Young-diagram inequalities for an SU(4) strip with three sites, one triangle and four squares per cell

For each n ∈ ℤ, the sites aₙ, bₙ and cₙ have four states (colours), P swaps two sites, and

H = Σₙ [P(aₙ, cₙ) + P(cₙ, bₙ₊₁) + P(aₙ, aₙ₊₁) + P(bₙ, bₙ₊₁) + P(aₙ, bₙ₊₁) + P(bₙ, cₙ₊₁) + P(cₙ, aₙ₊₂)].

Bound the ground-state energy per cell, e, in exact rationals.

Bounds are rounded outwards (lower ones down, upper ones up), but values after ≈ are rounded to the nearest. The gap and percentages come from the printed bounds.

Averaged over n, let x = ⟨P(aₙ, cₙ) + P(cₙ, bₙ₊₁)⟩/2, y = ⟨P(aₙ, aₙ₊₁) + P(bₙ, bₙ₊₁)⟩/2, z = ⟨P(aₙ, bₙ₊₁)⟩ and u = ⟨P(bₙ, cₙ₊₁) + P(cₙ, aₙ₊₂)⟩/2, so that e = 2x + 2y + z + 2u. A block here is two groups of sites, with one coupling inside each and one between them. The sum P(A) of all swaps in a group equals Σ(column − row) over the boxes of its Young diagram, which has at most four rows and is written by row lengths. The swaps across are P(A; B) = P(A ∪ B) − P(A) − P(B), and α⊗β → γ gives the diagrams of A, B and A ∪ B. A block's lowest level, averaged over its images under the lattice's symmetries, is a linear inequality on the means, and a linear program combines these.

Single bonds give x ≥ −1, y ≥ −1, z ≥ −1 and u ≥ −1, so e ≥ −2 − 2 − 1 − 2 = −7. Such blocks of three or four gain nothing in x, y, z and u alone.

Blocks of five sites:
- P(a₁, b₁, c₁, b₃; b₂) is least for [211]⊗[1] → [2111], at −5 + 2 = −3, so x + 2y + z ≥ −3 (the last optimum had −4).
- P(b₁, a₂, b₃, a₄; c₂) is least for [211]⊗[1] → [2111], at −5 + 2 = −3, so x + u ≥ −3/2 (was −2).
- P(a₁, b₁, b₃, c₃; b₂) is least for [211]⊗[1] → [2111], at −5 + 2 = −3, so 2y + z + u ≥ −3 (was −4).
Then e = (1/2)(x + 2y + z) + (3/2)(x + u) + (1/2)(2y + z + u) ≥ −3/2 − 9/4 − 3/2 = −21/4 = −5.25. An optimal point is x = −3/4, y = −3/4, z = −3/4, u = −3/4.

Blocks of six sites:
- P(a₁, b₁, c₁, b₃, c₃; b₂) is least for [221]⊗[1] → [2211], at −5 + 2 = −3, tied with [311]⊗[1] → [3111], so x + 2y + z + u ≥ −3 (was −15/4).
Then e = (x + 2y + z + u) + (x + u) ≥ −3 − 3/2 = −9/2 = −4.5. An optimal point is x = −1, y = −1/4, z = −1, u = −1/2.

All two-group blocks of up to six among nine consecutive sites (ordered a₁, b₁, c₁, a₂, …), with 16 unknowns, give e ≥ −4.4914 from 15 inequalities, a separate certificate that is not printed.

From above, take products of antisymmetrized blocks. A swap is −1 inside one, and between blocks its mean is the chance of equal colours. Periods of 1, 2, 3 and 4 cells were searched.
- Single sites, repeated every two cells: give colour 1 to a₁, b₁, colour 2 to c₁, a₂ and colour 3 to b₂, c₂. Then x = 0, y = 0, z = 0 and u = 0, so e ≤ 0.
- Pairs, repeated every two cells: antisymmetrize a₁b₂ in colours {1, 2} and a₂b₃ in colours {3, 4}; give colour 1 to c₂ and colour 3 to c₁. Then x = 0, y = 0, z = −1 and u = 0, so e ≤ −1.
- Up to four sites, repeated every three cells: antisymmetrize a₁c₁b₂ in colours {1, 2, 3}, a₂c₂b₃ in colours {1, 3, 4} and a₃c₃b₄ in colours {1, 2, 4}. Then x = −1, y = 2/9, z = −1 and u = 2/9, so e ≤ −19/9 ≈ −2.1111.

Numerically, weighted clusters of 8 sites certify e ≥ −4.991 (0.6 s for the best cluster tried), and a matrix-product state of bond dimension 32 certifies e ≤ −2.685 (26 s). The gap between the rational bounds −4.4914 (from all two-group blocks) and −19/9 is 2.38, about 54% of the best upper bound's depth below the infinite-temperature energy of 1.75.

The matrix-product state has x = −0.825, y = −0.138, z = −0.846 and u = 0.043 (uncertified).

With coupling J on the u bonds, e = 2x + 2y + z + 2Ju. Leaving out the uncoupled pairs, the inequalities above give:

J | optimal x, y, z, u | e ≥
0 to 1/2 | −1, −1/2, −1, 0 | −4
1/2 to 1 | −1, −1/4, −1, −1/2 | −7/2 − J
1 to 4 | −1/2, −1/4, −1, −1 | −5/2 − 2J